The kinetic energy of BeCl₂ from energy bounds alone

BeCl₂ is linear, in the order Cl–Be–Cl along z. It has Cl–Be = 1.81 Å. Ĥ is the Coulomb Hamiltonian of 16 electrons (22 more are frozen) in 11 orbitals: 5σg² 4σu² 6σg² 5σu² 2πu⁴ 2πg⁴ of Hartree–Fock (RHF) in cc-pVDZ, and the lowest 3 of the 4 virtual combinations closest to the ANO-RCC-MB space. Its rounded integrals define a finite-basis problem, not the continuum one. Energies are in mEh, with totals counted from E(RHF) = −933.808 Eh. The Fock levels are 5σg −1094 (88% on Cl), 4σu −1093 (78% on Cl), 6σg −564 (88% on Cl), 5σu −546 (89% on Cl), 2πu −492 (87% on Cl), 2πg −470 (100% on Cl), 3πu 154 (87% on Be) and 7σg 191 (76% on Be). Percentages are uncertified weights of orbitals on sets of like atoms and, below, of vectors in excitations i → a of the RHF determinant (only the largest are listed).

ψ is the lowest of 1231 ¹Ag states (in D₂h), and A is the kinetic energy, ½Σp² over the 16 active electrons (in Eh). Operators are projected on these states. Enclose ⟨A⟩ in ψ from the concavity of the lowest energy of Ĥ + λA, using a sharp floor under the second level and these trial states, found anew at each λ in fixed orbitals: configuration interaction truncated by excitation rank. Bounds are rounded outwards. Widths are taken from the printed bounds; other table entries, intermediate steps and diagnostics use unrounded values.

As exceptions, the worked example's bounds on ⟨A⟩, its δ, each λ* and ratios quoted in the text come from the printed numbers. The Ritz bound U is rounded up, and Temple's L down.

Shell by shell, RHF gives 2×2.908 (5σg) + 2×2.929 (4σu) + 2×2.096 (6σg) + 2×2.172 (5σu) + 4×2.012 (2πu) + 4×2.186 (2πg) ≈ 37.00. A's spectrum lies between A₋ = 26.5 and A₊ = 42.3. With ψ as a trial state, the lowest ¹Ag level of Ĥ + λ(A − 37) obeys E₀(λ) ≤ E₀(0) + λ(⟨A⟩ − 37). So ⟨A⟩ is enclosed by a Ritz bound U ≥ E₀(0) and Temple's L = E − σ²/(β − E) ≤ E₀(±λ), where E and σ are a trial state's mean energy and spread. β is the second level (at λ = 0, 94% 2πu → 3πu) rounded down, and is proved by an untimed Cholesky factorization after lifting the lowest state. λ is in mEh per Eh.

CISDT (231 functions) has U = −17.974. At λ = 10, L = −20.9480 − 16.902²/(345 + 20.9480) ≈ −21.729, so ⟨A⟩ ≥ 37 + (−21.729 + 17.974)/10 ≈ 36.62. At λ = −10, L = −17.2236 − 13.312²/(355 + 17.2236) ≈ −17.700, so ⟨A⟩ ≤ 37 + (−17.974 + 17.700)/10 ≈ 36.98.
λ | E | σ | β | L | ⟨A⟩
−50 | −36.121 | 13.4 | 356 | −36.582 | ≤ 37.38
−20 | −18.683 | 12.1 | 357 | −19.071 | ≤ 37.06
−10 | −17.224 | 13.3 | 355 | −17.700 | ≤ 36.98
−5 | −17.322 | 14.1 | 353 | −17.862 | ≤ 36.98
−2 | −17.647 | 14.7 | 352 | −18.230 | ≤ 37.13
0 | −17.975 | 15.0 | 351 | −18.588 | –
2 | −18.391 | 15.4 | 350 | −19.036 | ≥ 36.46
5 | −19.183 | 16.0 | 348 | −19.878 | ≥ 36.61
10 | −20.948 | 16.9 | 345 | −21.729 | ≥ 36.62
20 | −26.148 | 18.7 | 339 | −27.103 | ≥ 36.54
50 | −55.054 | 22.6 | 308 | −56.460 | ≥ 36.23

Summed over excited states, the uncertified curvature −E₀″(0) is χ = 2×1.20²/408 (76% 2πu → 3πu) + 2×1.45²/511 (73% 6σg → 7σg) + 2×1.23²/985 (43% 5σg → 7σg) + 2×0.958²/1001 (28% 5σg → 7σg) + … ≈ 0.0222. If the uncertainty δ = U − L(0) = 0.614 and χ stayed constant, ±λ would give a width of 2δ/λ + χλ, which is least, 0.33, at λ* = √(1.228/0.0222) ≈ 7.4. Of the actual 0.36, rounding aside, about 64% comes from curvature, 30% from the errors of L and the rest from the error of U.

For each trial space, trying round λ in a range set by λ*, the excitation gap and A's spread, and with the width in units of 0.189, the distance from RHF's 37.001 to the uncertified true 36.812:
trial | dimension | ms each | δ | λ* | best λ tried | lower | upper | width
RHF | 1 | <0.1 | 61 | 74 | ±50 | 34.2 | 39.4 | 28
CISD | 55 | 0.5 | 6.2 | 24 | ±20 | 36.3 | 37.5 | 6.3
CISDT | 231 | 4 | 0.61 | 7.4 | ±10 | 36.62 | 36.98 | 1.9
CISDTQ | 671 | 52 | 0.057 | 2.3 | ±2 | 36.76 | 36.87 | 0.58
CISDTQ5 | 1055 | 180 | 0.0011 | 0.31 | ±0.2 | 36.803 | 36.820 | 0.090

From CISDT to CISDTQ5, δ shrinks 550-fold and the width 21-fold. The RHF value, 37.001002, is first excluded by CISDT, and CISDTQ5 proves that correlation in this space lowers ⟨A⟩ by 0.181 to 0.199 Eh. Of the uncertified shift, −0.189, changes of occupation (chiefly 6σg −0.007, 2πu −0.013, 2πg −0.009, 3πu +0.023 and 7σg +0.012) supply −0.025. The other −0.164 is off-diagonal, A_pq times the density matrix, with its largest terms from 2πu–3πu (4×0.980×(−0.0350) ≈ −0.14) and 6σg–7σg (2×0.694×(−0.0170) ≈ −0.024).

Varying Cl–Be, with new orbitals but λ kept near its best value above, CISDTQ5 gives:
Cl–Be | RHF value | β − U | δ | λ | lower | upper
1.60 Å | 37.98 | 435 | 0.0014 | ±0.5 | 37.785 | 37.804
1.81 Å | 37 | 369 | 0.0011 | ±0.2 | 36.803 | 36.820
2.10 Å | 36.28 | 302 | 0.00075 | ±0.2 | 36.082 | 36.094
2.40 Å | 35.92 | 248 | 0.00047 | ±0.2 | 35.7048 | 35.7128
2.90 Å | 35.7 | 134 | 0.00015 | ±0.2 | 35.3905 | 35.3947

So ⟨A⟩ falls at each step from 1.60 Å to 2.90 Å.